Glauber dynamics of the hard-core gas on the Lieb lattice

Every site of the Lieb lattice (each corner site has 4 neighbours; each edge site has 2 neighbours) has a particle (●) or none (○). A configuration's weight has a factor 0 per bond with both ends occupied, 2/3 per particle on corner sites and 1/5 per particle on edge sites. At rate 1 each site is redrawn given the rest. Bound the generator's least nonzero decay rate Δ, for all large periodic systems whose sides are multiples of 6 cells.

All bounds and ranges are rounded outwards (lower limits down, upper ones up). The percentage width comes from the printed bounds.

Dobrushin's bound. A one-site difference between two coupled copies heals at rate 1. It spreads to a neighbour no faster than its influence, the total variation by which it changes that neighbour's law. So Δ ≥ 1 − Σ influence. Throughout, outside neighbours are treated as independent, even if shared or adjacent, which only adds cases. A site's law, as one neighbour (the partner) changes, with one row for each value of its odds:
other neighbours | odds ●:○ without the partner | P(●) if the partner is ●, ○ | influence
corner site:
●●● | 0:1 | 0, 0 | 0
○○○ | 2:3 | 0, 2/5 | 2/5
edge site:
● | 0:1 | 0, 0 | 0
○ | 1:5 | 0, 1/6 | 1/6
Here weighting corner and edge sites 9:10 multiplies each term by the neighbour's weight over the site's, and 1 − max((40/9)·1/6, (9/5)·2/5) gives Δ ≥ 7/27.

Pairs. Minus the generator is a sum H of projectors hₓ = 1 − (conditional average over site x), which commute unless adjacent, so H² ≥ H + Σ{h,h′} over bonds. Also {h,h′} ≥ −c(th + h′/t) for any t > 0, with c the two sites' maximal correlation given the rest. The largest distinct values:
their odds without each other | joint weights | c²
2:3, 1:5 | [[0,10], [3,15]] | 30²/(10·18·3·25) = 1/15
So c ≤ 0.2582. Then weighting corner and edge sites 7:5 multiplies each term by the neighbour's weight over the site's, and 1 − max((20/7)·0.2582, (14/5)·0.2582) gives Δ ≥ 0.262.

Clusters. A semidefinite program shares the products in H² among the bonds and the connected sets of k sites, so that each set's Σb{h,h′} + Σah is ≥ 0 for every boundary. Then Δ ≥ 1 − Σa, summed over the sets that contain a site.
k | shapes | boundary cases | Δ ≥ (each a constant) | Δ ≥ (each a depends on the neighbours) | unknowns in the latter | seconds
2 | 1 | 3 | 0.269 | 0.269 | 2 | 0.02
3 | 2 | 11 | 0.410 | 0.410 | 10 | 0.03
4 | 2 | 18 | 0.430 | 0.430 | 16 | 0.06
5 | 4 | 36 | 0.448 | 0.448 | 35 | 0.1
Without the positive products of non-neighbours, k = 5 gives 0.321.

Upper bound. Δ ≤ ⟨H²⟩/⟨H⟩ for any test function. Take Σεₓuₓ, with u = 1, 0 on ●, ○ and ε alternating in sign. With dₓ = hₓuₓ, the ratio is 1 + 2Σ_bonds Re(ε*ε′)⟨dd′⟩/Σ_sites |ε|²⟨d²⟩. Each average lies between its extremes over all boundary conditions of a surrounding patch:
patch | ⟨d²⟩ corner | ⟨d²⟩ edge | ⟨dd′⟩ | Δ ≤
6 sites (0.02 s) | 0.145 to 0.224 | 0.055 to 0.106 | 0.0153 to 0.0358 | 0.720
10 sites (0.02 s) | 0.145 to 0.179 | 0.0583 to 0.0786 | 0.0153 to 0.0247 | 0.636
14 sites (0.03 s) | 0.151 to 0.179 | 0.0678 to 0.0786 | 0.0166 to 0.0212 | 0.605
20 sites (0.8 s) | 0.162 to 0.179 | 0.0706 to 0.0777 | 0.0178 to 0.021 | 0.575
Per cell, the last is 1 + (−8·0.0178)/(0.179 + 2·0.0777). So 0.448 ≤ Δ ≤ 0.575, a width of 22% of the upper bound.